Two strictly correlated electrons in a dome-shaped dot with an exponential core

In the continuous plane, two electrons have a density ρ that is the sum of a part ∝ exp(−2r), holding 0.8, and a part ∝ (1 − r²/16)^(3/2) for r < 4, holding 1.2. Pairs at distance d repel with w = 1/d. V is the least mean repulsion of any plan, a joint distribution of the two positions with density ρ.

Bounds on the repulsion are rounded outwards (lower ones down, upper ones up). Gaps come from the printed numbers.

The distance is at most r₁ + r₂, with equality on opposite sides of the centre. Its mean is therefore at most ∫rρ ≈ 0.8·1 + 1.2·1.963 ≈ 3.156, and as w is falling and convex, V ≥ w(∫rρ) ≥ 0.316. Placing the second electron at −r₁ gives V ≤ ∫ρ/(4r) ≤ 0.621. Convexity also makes it best to match small radii with large ones, since swapping partners brings two distances closer together whenever one pair has both larger radii. With N(r) the mean number within r, the optimal plan has N(r₁) = t and N(r₂) = 2 − t, for t uniform in (0, 1). The two radii meet at r = 1.47.

To bound its energy, cut t into K equal slices. Since w is convex, a pair's mean repulsion in a slice is at least w at its mean distance (Jensen), and at most the chord of w there, drawn across all distances that the positions' ranges allow (w at the least, if they are unbounded). For K = 5, with the chords from unrounded radii:
t | inner radius | outer radius | mean distance | repulsion ≥ | ≤
0 to 0.2 | 0 to 0.424 | 2.91 to ∞ | 0.26487 + 3.2665 | 0.2831 | 0.3441
0.2 to 0.4 | 0.424 to 0.680 | 2.46 to 2.91 | 0.5534 + 2.673 | 0.3099 | 0.3137
0.4 to 0.6 | 0.680 to 0.931 | 2.10 to 2.46 | 0.8047 + 2.275 | 0.3247 | 0.3281
0.6 to 0.8 | 0.931 to 1.19 | 1.77 to 2.10 | 1.0605 + 1.9321 | 0.3341 | 0.3374
0.8 to 1 | 1.19 to 1.47 | 1.47 to 1.77 | 1.331 + 1.620 | 0.3388 | 0.3422

Averaging over the slices, with the last upper bound standing for V in gap/V:
K | V ≥ | V ≤ | gap/V | time
1 | 0.316 | 0.680 | 114% | <0.01 s
2 | 0.317 | 0.398 | 25% | <0.01 s
5 | 0.31812 | 0.33310 | 4.7% | 0.01 s
20 | 0.31830 | 0.31986 | 0.49% | 0.04 s
100 | 0.318326 | 0.318541 | 0.068% | 0.2 s
500 | 0.318340 | 0.318402 | 0.019% | 0.9 s

The dual certificate is the Kantorovich potential u, with u′(r) = w′(r + f), where f is the partner's radius, and u(∞) = 0. Then u(r₁) + u(r₂) − w(d) is greatest on the plan, where it equals 0.628, so V = ∫ρu − 0.628. Uncertified values:
r | N(r) | f | w(r + f) | u(r) | u(f)
0.078 | 0.010 | 3.75 | 0.261 | 0.624 | 0.266
0.19 | 0.052 | 3.42 | 0.277 | 0.616 | 0.289
0.35 | 0.147 | 3.05 | 0.294 | 0.603 | 0.319
0.55 | 0.297 | 2.68 | 0.310 | 0.585 | 0.354
0.74 | 0.448 | 2.37 | 0.322 | 0.566 | 0.385
0.93 | 0.599 | 2.10 | 0.330 | 0.545 | 0.413
1.1 | 0.731 | 1.882 | 0.335 | 0.527 | 0.437
1.3 | 0.878 | 1.65 | 0.339 | 0.504 | 0.463
1.5 | 1.019 | 1.44 | 0.340 | 0.481 | 0.487
1.9 | 1.281 | 1.085 | 0.335 | 0.435 | 0.528
2.5 | 1.620 | 0.655 | 0.317 | 0.371 | 0.574
3 | 1.834 | 0.376 | 0.296 | 0.324 | 0.601